Quantum Max Cut on a fan of 3 triangles, with weights

On 5 qubits, hᵢⱼ = (1 − SWAPᵢⱼ)/2 projects on a singlet. Bound the top eigenvalue λ of Σ w hᵢⱼ over the 7 edges:
w = 3 on 3–5
w = 2 on 1–2, 2–5, 4–5
w = 1 on 1–5, 2–3, 3–4

Bounds are rounded outwards (lower ones down, upper ones up). Percentages come from the printed bounds, and the share of λ that the matching achieves is rounded down.

Any state's score bounds λ from below. A maximum cut, {1,5} | {2,3,4}, misses 1–5, 2–3, 3–4, and scores 9/2 as a product state. Singlets on the matching 1–2, 3–5 leave 1/4 on the other edges, and score 5 + 7/4 = 6.75.

From above, a star of d edges has Σh ≤ (d+1)/2, so the positive parts of 2⟨h⟩ − 1 form a fractional matching. Its dual, yᵢ + yⱼ ≥ w with y = 2 on {1,5} and 1 on {3} (0 elsewhere), gives λ ≤ (12 + 5)/2 = 8.5.

Squares of Hermitian operators are nonnegative, and expand by h² = h and {hᵢⱼ, hᵢₖ} = (hᵢⱼ + hᵢₖ − hⱼₖ)/2.
  (3 − 2(h₁₂ + h₁₅ + h₂₅))² = 9 − 6(h₁₂ + h₁₅ + h₂₅), weight 1
  (3 − 2(h₂₃ + h₂₅ + h₃₅))² = 9 − 6(h₂₃ + h₂₅ + h₃₅), weight 1
  (3 − 2(h₃₄ + h₃₅ + h₄₅))² = 9 − 6(h₃₄ + h₃₅ + h₄₅), weight 2
The weighted sum is ≥ 0, with constant 9 + 9 + 2×9 = 36. Each coefficient of −h should reach 6w:
  1–2: 6, short by 6
  1–5: 6
  2–3: 6
  2–5: 2×6 = 12
  3–4: 2×6 = 12
  3–5: 6 + 2×6 = 18
  4–5: 2×6 = 12
Since h ≤ 1, λ ≤ (36 + 6)/6 = 7.

Diagonalization certifies 6.87835 ≤ λ ≤ 6.87836. Measured from the lower end, the stars are 24% off and these squares 1.8%. At level k of a hierarchy, a semidefinite program finds the best sum of squares of degree-k polynomials in Paulis or swaps:
  Pauli level 1 (10 moments): λ ≤ 7.9678, 16% off
  swap level 1 (25 moments): λ ≤ 6.8814, 0.044% off
  Pauli level 2 (25 moments): λ ≤ 6.87836, <0.001% off
  swap level 2 (25 moments): λ ≤ 6.87836, <0.001% off

Total spin 5/2 scores 0. For each lower total spin S, the top eigenvalue, and its bound from swap level 1 with ⟨hS²⟩ = S(S+1)⟨h⟩ imposed:
  S = 3/2, irrep [4,1], dimension 5 − 1 = 4: x/2 ≈ 5.202, where x⁴ − 24x³ + 198x² − 658x + 725 = 0; bound 5.202
  S = 1/2, irrep [3,2], dimension 10 − 5 = 5: 6.878; bound 6.879
Only S = 1/2 has a bound reaching λ.

By the printed squares alone, the matching achieves 6.75/7 ≥ 96.4% of λ.